Proving Temple's hypothesis for ¹Σ⁺, ³Σ⁺, ³Π and ¹Π in BH⁴⁺ at R = 1.25 bohr

Two electrons move in the continuum around fixed nuclei: B and H are a distance R apart, where R = 1.25. In atomic units Ĥ = h₁ + h₂ + 1/r₁₂, with h = −∇²/2 − 5/r_B − 1/r_H. Energies omit the nuclear repulsion, 5/1.25 = 4. The point group is C∞v, of whose rotations about the z axis only multiples of 45° are used to sort the states. In each of the sectors ¹Σ⁺ (totally symmetric), ³Σ⁺, ³Π (transforming like x) and ¹Π, the levels are E₀ ≤ E₁ ≤ …, with each multiplet counted once. How much repulsion must a bound on E₁ keep for Temple's inequality to bound E₀?

Bounds are rounded outwards (lower ones and ρ down, upper ones up). Gaps and widths come from the printed numbers, and the gaps are rounded up.

For a normalized ψ of K symmetrized correlated Gaussians, λ = ⟨Ĥ⟩ is an upper bound and r = (Ĥ − λ)ψ is the residual. If λ < ρ ≤ E₁, then (Ĥ − E₀)(Ĥ − ρ) ≥ 0, which gives Temple's E₀ ≥ λ − ‖r‖²/(ρ − λ). Even with half its kinetic energy, h is certified to stay above −27. So with T the electrons' kinetic energy and any s > 0, Ĥ + c ≥ (T + s)/2 for c = 54 + s/2. Dividing the product by Ĥ + c discounts the residual's short wavelengths, and gives the weighted bound E₀ ≥ λ − μ(ρ + c)/(ρ − λ) for a certified μ ≥ 2⟨r|(T + s)⁻¹|r⟩. Both norms are rounded up far enough to cover the rounding of λ.

The states of h below −0.92 are counted by the eigenvalues above 1 of its Birman–Schwinger kernel. Expanding that in 1300 Sturmians, with a bound on the rest, shows that eigenvalue number 31 is at most 0.919, so there are only 30: 10×σ + 6×π + 3×δ + φ. Gaussian orbitals |i⟩ approximate those, and 6×σ + 3×π + δ more, marked °, allow for correlation. Bounds on their residuals prove h ≥ Σ eᵢ|i⟩⟨i| − 0.92(1 − P), where P projects on all 44. These are the main ones used below, with their radius about the centre of charge, their mean inverse distance from each kind of centre (which shows where they sit) and their e:

orbital | √⟨r²⟩ | ⟨1/r_B⟩ | ⟨1/r_H⟩ | e
1σ | 0.402 | 5.00 | 0.80 | −13.303
2σ | 1.03 | 1.23 | 1.45 | −4.396
1π | 1.06 | 1.28 | 0.72 | −3.829
3σ | 1.30 | 1.29 | 0.53 | −3.653
4σ | 1.7 | 0.79 | 1.06 | −2.271
2π | 1.9 | 0.65 | 0.68 | −2.007
5σ | 2.3 | 0.60 | 0.62 | −1.951
3π | 2.5 | 0.60 | 0.42 | −1.793
6σ | 2.7 | 0.59 | 0.34 | −1.718
4π | 3.1 | 0.38 | 0.40 | −1.146
5π | 3.8 | 0.37 | 0.38 | −1.125
10σ | 4.7 | 0.34 | 0.23 | −1.000
11σ° | 2.3 | 0.99 | 0.98 | −0.433
7π° | 2.4 | 0.99 | 0.54 | −0.257
12σ° | 2.3 | 1.11 | 0.97 | −0.123
13σ° | 2.1 | 0.96 | 1.56 | −0.040
8π° | 1.5 | 1.48 | 0.80 | 0.251

Without repulsion a configuration has its bare energy, the sum of its e. A state with an electron outside P is only known to lie above −13.303 − 0.92 = −14.223, a ceiling on every bound from these orbitals. Bazley's projection restores part of the repulsion: by Cauchy–Schwarz, 1/r₁₂ is at least the operator that is (Q r₁₂ Q)⁻¹ on a set Q of configurations and 0 elsewhere, so that replacement lowers every level. A bound is set either by an eigenvalue of the matrix inside Q or by something left outside. Q starts from the lowest two configurations. Each later step adds the lowest one outside if that holds the bound down, and otherwise the one that gains most at that step. The first few give a certificate: with their bare energies D on a diagonal and a rounded matrix M ≥ Q r₁₂ Q, completing squares in D + M⁻¹ − x leaves as many negative ones as there are eigenvalues below x. That is done with the exact M⁻¹ and shown rounded, without terms under 0.0005, and rounding M and x can leave it a little below the table's row for the same configurations. The conclusions use each table's last row, and not these short certificates. Each table also shows how far below λ the two bounds on E₀ fall with that ρ, rounded up.

¹Σ⁺ has 16·17/2 (σ⊗σ) + 9·10/2 (π⊗π) + 4·5/2 (δ⊗δ) + 1·2/2 (φ⊗φ) = 192 configurations. With K = 128 (5.6 s), λ = −23.6356112, ‖r‖² = 2.85, s = 20, c = 64 and μ = 1.63×10⁻⁶.

added to Q | its bare energy | ρ set by | ρ | ρ − λ | Temple gap | weighted gap
nothing |  | 1σ 2σ | −17.699 | 5.9366112 | 0.481 | 0.0000128
(1σ)² | −13.303 − 13.303 = −26.606 | 1σ 2σ | −17.699 | 5.9366112 | 0.481 | 0.0000128
1σ 2σ | −13.303 − 4.396 = −17.699 | 1σ 3σ | −16.956 | 6.6796112 | 0.427 | 0.0000115
1σ 3σ | −13.303 − 3.653 = −16.956 | Q's matrix | −16.768 | 6.8676112 | 0.415 | 0.0000113
1σ 4σ | −13.303 − 2.271 = −15.574 | Q's matrix | −16.745 | 6.8906112 | 0.414 | 0.0000112
1σ 5σ | −13.303 − 1.951 = −15.254 | Q's matrix | −16.727 | 6.9086112 | 0.413 | 0.0000112
1σ 11σ° | −13.303 − 0.433 = −13.736 | Q's matrix | −16.712 | 6.9236112 | 0.412 | 0.0000112
all 192 |  | Q's matrix | −16.604 | 7.0316112 | 0.406 | 0.0000110

Dropping the repulsion already gives ρ > λ. For the first three, with x = −16.77:

rows of M | rows of M⁻¹, to four decimals | diagonal of D + M⁻¹ − x
0.439  −0.078  −0.104 | 2.3534  0.1516  0.2048 | −7.4826
−0.078  1.092  0.088 | 0.1516  0.9313  −0.0586 | 0.0023
−0.104  0.088  1.130 | 0.2048  −0.0586  0.9084 | 0.7224

The quadratic form is about −7.483(v₁ − 0.020v₂ − 0.027v₃)² + 0.728(v₃ − 0.075v₂)² + 0.0013v₂². Outside Q nothing is below 1σ 4σ at −15.574, so E₁ ≥ −16.77, against the table's −16.768.

³Σ⁺ has 16·15/2 (σ⊗σ) + 9·8/2 (π⊗π) + 4·3/2 (δ⊗δ) = 162 configurations. With K = 256 (20 s), λ = −16.705714, ‖r‖² = 2.29, s = 20, c = 64 and μ = 5.27×10⁻⁶.

added to Q | its bare energy | ρ set by | ρ | ρ − λ | Temple gap | weighted gap
nothing |  | 1σ 3σ | −16.956 | −0.250286 | no bound | no bound
1σ 2σ | −13.303 − 4.396 = −17.699 | Q's matrix | −16.816 | −0.110286 | no bound | no bound
1σ 3σ | −13.303 − 3.653 = −16.956 | Q's matrix | −16.088 | 0.617714 | 3.71 | 0.000409
1σ 6σ | −13.303 − 1.718 = −15.021 | Q's matrix | −16.063 | 0.642714 | 3.57 | 0.000394
1σ 12σ° | −13.303 − 0.123 = −13.426 | Q's matrix | −16.052 | 0.653714 | 3.51 | 0.000387
1σ 10σ | −13.303 − 1.000 = −14.303 | Q's matrix | −16.041 | 0.664714 | 3.45 | 0.000381
1σ 13σ° | −13.303 − 0.040 = −13.343 | Q's matrix | −16.028 | 0.677714 | 3.38 | 0.000374
all 162 |  | Q's matrix | −15.983 | 0.722714 | 3.17 | 0.000351

In this order it takes two configurations to lift ρ above λ. For the first three, with x = −16.064:

rows of M | rows of M⁻¹, to four decimals | diagonal of D + M⁻¹ − x
1.132  −0.072  −0.013 | 0.8873  0.0585  0.0124 | −0.7477
−0.072  1.162  −0.329 | 0.0585  0.8981  0.1196 | 0.0061
−0.013  −0.329  2.476 | 0.0124  0.1196  0.4198 | 1.4628

The quadratic form is about 1.463(v₃ + 0.008v₁ + 0.082v₂)² − 0.748(v₁ − 0.077v₂)² + 0.0007v₂². Outside Q nothing is below 1σ 4σ at −15.574, so E₁ ≥ −16.064, against the table's −16.063.

³Π has 16·9 (σ⊗π) + 9·4 (π⊗δ) + 4·1 (δ⊗φ) = 184 configurations. With K = 128 (8.2 s), λ = −16.04619, ‖r‖² = 3.31, s = 20, c = 64 and μ = 2.82×10⁻⁵. This ψ also reaches ³Φ, which Bazley's bound puts above −14.223.

added to Q | its bare energy | ρ set by | ρ | ρ − λ | Temple gap | weighted gap
nothing |  | 1σ 2π | −15.310 | 0.73619 | 4.50 | 0.00187
1σ 1π | −13.303 − 3.829 = −17.132 | 1σ 2π | −15.310 | 0.73619 | 4.50 | 0.00187
1σ 2π | −13.303 − 2.007 = −15.310 | 1σ 3π | −15.096 | 0.95019 | 3.49 | 0.00146
1σ 3π | −13.303 − 1.793 = −15.096 | Q's matrix | −14.772 | 1.27419 | 2.60 | 0.00109
1σ 5π | −13.303 − 1.125 = −14.428 | Q's matrix | −14.758 | 1.28819 | 2.57 | 0.00108
1σ 8π° | −13.303 + 0.251 = −13.052 | Q's matrix | −14.747 | 1.29919 | 2.55 | 0.00107
1σ 7π° | −13.303 − 0.257 = −13.560 | Q's matrix | −14.738 | 1.30819 | 2.54 | 0.00107
all 184 |  | Q's matrix | −14.726 | 1.32019 | 2.51 | 0.00106

Dropping the repulsion already gives ρ > λ. For the first three, with x = −14.772:

rows of M | rows of M⁻¹, to four decimals | diagonal of D + M⁻¹ − x
1.048  −0.152  −0.283 | 0.9969  0.0717  0.1198 | −1.3631
−0.152  1.889  0.134 | 0.0717  0.5368  −0.0227 | −0.0012
−0.283  0.134  2.275 | 0.1198  −0.0227  0.4558 | 0.1318

The quadratic form is about −1.363(v₁ − 0.053v₂ − 0.088v₃)² + 0.142(v₃ − 0.115v₂)² + 0.0006v₂². Outside Q nothing is below 1σ 4π at −14.449, so E₁ ≥ −14.772.

¹Π has 16·9 (σ⊗π) + 9·4 (π⊗δ) + 4·1 (δ⊗φ) = 184 configurations. With K = 128 (6.8 s), λ = −15.93870, ‖r‖² = 2.69, s = 20, c = 64 and μ = 3.22×10⁻⁵. This ψ also reaches ¹Φ, which Bazley's bound puts above −14.223.

added to Q | its bare energy | ρ set by | ρ | ρ − λ | Temple gap | weighted gap
nothing |  | 1σ 2π | −15.310 | 0.62870 | 4.28 | 0.00250
1σ 1π | −13.303 − 3.829 = −17.132 | 1σ 2π | −15.310 | 0.62870 | 4.28 | 0.00250
1σ 2π | −13.303 − 2.007 = −15.310 | 1σ 3π | −15.096 | 0.84270 | 3.20 | 0.00187
1σ 3π | −13.303 − 1.793 = −15.096 | Q's matrix | −14.766 | 1.17270 | 2.30 | 0.00136
1σ 5π | −13.303 − 1.125 = −14.428 | Q's matrix | −14.752 | 1.18670 | 2.27 | 0.00134
1σ 8π° | −13.303 + 0.251 = −13.052 | Q's matrix | −14.740 | 1.19870 | 2.25 | 0.00133
1σ 7π° | −13.303 − 0.257 = −13.560 | Q's matrix | −14.730 | 1.20870 | 2.23 | 0.00132
all 184 |  | Q's matrix | −14.717 | 1.22170 | 2.21 | 0.00130

Dropping the repulsion already gives ρ > λ. For the first three, with x = −14.767:

rows of M | rows of M⁻¹, to four decimals | diagonal of D + M⁻¹ − x
0.992  −0.166  −0.306 | 1.0651  0.0844  0.1391 | −1.2999
−0.166  1.885  0.128 | 0.0844  0.5392  −0.0191 | −0.0038
−0.306  0.128  2.266 | 0.1391  −0.0191  0.4612 | 0.1322

The quadratic form is about −1.300(v₁ − 0.065v₂ − 0.107v₃)² + 0.147(v₃ − 0.068v₂)² + 0.0010v₂². Outside Q nothing is below 1σ 4π at −14.449, so E₁ ≥ −14.767, against the table's −14.766.

Below, E₀ is enclosed by λ and the smallest gap. Separate Ritz calculations bound E₁ from above. The width of E₀'s enclosure is given relative to the ionization energy (the ion's ground energy, from a separate trial function, less this level's upper bound: −13.302 + 23.635 = 10.333 for ¹Σ⁺, −13.302 + 16.705 = 3.403 for ³Σ⁺, −13.302 + 16.046 = 2.744 for ³Π, −13.302 + 15.938 = 2.636 for ¹Π).

sector | leading configurations of E₀ → E₁ (uncertified) | E₀ | width | E₁ | E₁ − E₀
¹Σ⁺ | (1σ)² (98%) → 1σ 2σ (95%) | [−23.6356222, −23.6356112] | 0.00011% | [−16.604, −16.576] | [7.031, 7.060]
³Σ⁺ | 1σ 2σ (97%) → 1σ 3σ (96%) | [−16.706065, −16.705714] | 0.010% | [−15.983, −15.974] | [0.722, 0.733]
³Π | 1σ 1π (97%) → 1σ 2π (93%) | [−16.04725, −16.04619] | 0.039% | [−14.726, −14.708] | [1.320, 1.340]
¹Π | 1σ 1π (94%) → 1σ 2π (92%) | [−15.94000, −15.93870] | 0.049% | [−14.717, −14.697] | [1.221, 1.243]

The second Ritz value of ψ's Gaussians, −16.441 in ¹Σ⁺, −14.641 in ³Π and −14.631 in ¹Π, is above E₁ and would be a false ρ. The lowest triplet is ³Σ⁺, as the same methods give ³Π ≥ −16.04725, ³Δ ≥ −14.623 and at least −14.223 in every other sector.